Effective mass along ∇z from the ground state's density, in a hexagonal lattice with space group P321

In the infinite continuum, H = −∇² + (∇²√ρ)/√ρ has ground state √ρ, where

ρ = 1 + 0.2 C₁ + 0.25 C₂
C₁ = cos(x + z) + cos(y − z) + cos(x − y − z)
C₂ = [sin(2x − y) − sin(x − 2y) − sin(x + y)] cos z

The coordinates are the phases of the reciprocal basis vectors, in which ∇² = ∂x² + ∂x∂y + ∂y² + 0.5∂z². For small k along ∇z the lowest band is φ|k|². Bound φ = m/m*, which is also a mean-field condensate's superfluid fraction at this density.

Bounds are rounded outwards (lower ones down, upper ones up). Percentages come from the printed numbers.

For periodic u, the state √ρ exp(iκ(z + u)) has energy κ²J, where J = ⟨ρ|∇(z + u)|²⟩ is a mean over the cell. The best u is exact to order κ², so φ = min J/0.5. Subdividing the cell proves 0.29 ≤ ρ ≤ 1.71, so φ ≥ 0.29. By Cauchy–Schwarz, any conserved current also gives a lower bound. A uniform one gives φ ≥ 1/⟨1/ρ⟩ ≥ 0.87, and straight streamlines (Leggett) the mean of each line's harmonic mean, φ ≥ 0.88. At fixed z, ρ averages to 1, so no u(z) improves on φ ≤ 1.

Any u has a residual r = ∇·ρ∇(z + u), and correcting it would lower J by exactly ⟨r (−∇·ρ∇)⁻¹ r⟩. Replacing ρ there by its extremes puts the minimum between J − R/0.29 and J − R/1.71, where R = ⟨r (−∇²)⁻¹ r⟩. These eleven waves are needed, with −∇²f = tf:

wave | t | mean square
f₁ = sin(x + z) − sin(y − z) − sin(x − y − z) | 1.5 | 3/2
f₂ = [sin(2x − y) − sin(x − 2y) − sin(x + y)] sin z | 3.5 | 3/4
f₃ = sin 2z | 2 | 1/2
f₄ = sin(x − 2z) − sin(y + 2z) − sin(x − y + 2z) | 3 | 3/2
f₅ = [cos(2x − y) + cos(x − 2y) + cos(x + y)] sin 2z | 5 | 3/4
f₆ = sin(2x + 2z) − sin(2y − 2z) − sin(2x − 2y − 2z) | 6 | 3/2
f₇ = cos(3x − 2y) − cos(3x − y) − cos(2x − 3y) + cos(2x + y) + cos(x − 3y) − cos(x + 2y) | 7 | 3
f₈ = cos(3x − 2y − 2z) − cos(3x − y + 2z) − cos(2x − 3y − 2z) + cos(2x + y + 2z) + cos(x − 3y + 2z) − cos(x + 2y − 2z) | 9 | 3
f₉ = sin(3x + 2z) − sin(3y − 2z) − sin(3x − 3y − 2z) | 11 | 3/2
f₁₀ = sin(3x − 2z) − sin(3y + 2z) − sin(3x − 3y + 2z) | 11 | 3/2
f₁₁ = [cos(4x − 2y) + cos(2x − 4y) + cos(2x + 2y)] sin 2z | 14 | 3/4

∇z·∇C₁ = −0.5 f₁ and ∇z·∇C₂ = −0.5 f₂. So u = 0 has r = −0.1 f₁ − 0.125 f₂ and R = 0.1²×(3/2)/1.5 + 0.125²×(3/4)/3.5 ≈ 0.013348, giving 0.907 ≤ φ ≤ 0.985. Next vary u in f₁ and f₂.

−∇·(C₁∇f₁) = −(3/2) f₄ + (3/2) f₆
−∇·(C₂∇f₁) = (5/8) f₇ + (7/8) f₈
−∇·(C₁∇f₂) = −(9/8) f₇ + (11/8) f₈
−∇·(C₂∇f₂) = (3/4) f₃ − (5/4) f₅ + (11/8) f₉ − (11/8) f₁₀ − (7/4) f₁₁

With coefficients c₁ and c₂, J = 0.5 + 0.3 c₁ + 0.1875 c₂ + 2.25 c₁² + 2.625 c₂². Near its minimum, u = −0.067 f₁ − 0.036 f₂ has J ≈ 0.48665 and
r = 0.0005 f₁ + 0.001 f₂ + 0.00675 f₃ − 0.0201 f₄ − 0.01125 f₅ + 0.0201 f₆ + 0.00236875 f₇ + 0.02455625 f₈ + 0.012375 f₉ − 0.012375 f₁₀ − 0.01575 f₁₁.
Then R ≈ 0.000592 (its largest parts being 34% from f₄, 34% from f₈ and 17% from f₆), so 0.9692 ≤ φ ≤ 0.9727. The best u has the symmetry of ∇z·∇ρ, and all such waves up to a cutoff give:

symmetrized waves in u | J/0.5 ≤ | φ ≥ | φ ≤ | width/(1 − φ) | time
9 with t ≤ 3.5 | 0.9729 | 0.9701 | 0.9725 | 8.6% | 17 ms
21 with t ≤ 7 | 0.9727 | 0.9706 | 0.9723 | 6.1% | 1 ms
47 with t ≤ 11.5 | 0.97206 | 0.97180 | 0.97202 | 0.78% | 17 ms
104 with t ≤ 20 | 0.971991 | 0.971932 | 0.971981 | 0.17% | 3 ms
231 with t ≤ 33.5 | 0.9719712 | 0.9719670 | 0.9719705 | 0.012% | 8 ms
467 with t ≤ 54 | 0.97196975 | 0.97196937 | 0.97196969 | 0.0011% | 20 ms

So 1.02883866 ≤ m*/m ≤ 1.02883901. Second order in ρ − 1 gives 1 − 0.013348/0.5, which is provably too high, by about 4.8% of 1 − φ. Along ∇x, φ lies in [0.9568, 0.9571], so that direction is heavier.

Changing the modulation gives:

ρ | second order | certified φ
1 + 0.1 C₁ + 0.125 C₂ | 0.9933 | [0.9932, 0.9933]
1 + 0.25 C₂ | 0.9933 | [0.9931, 0.9932]
1 + 0.2 C₁ | 0.9800 | [0.9793, 0.9794]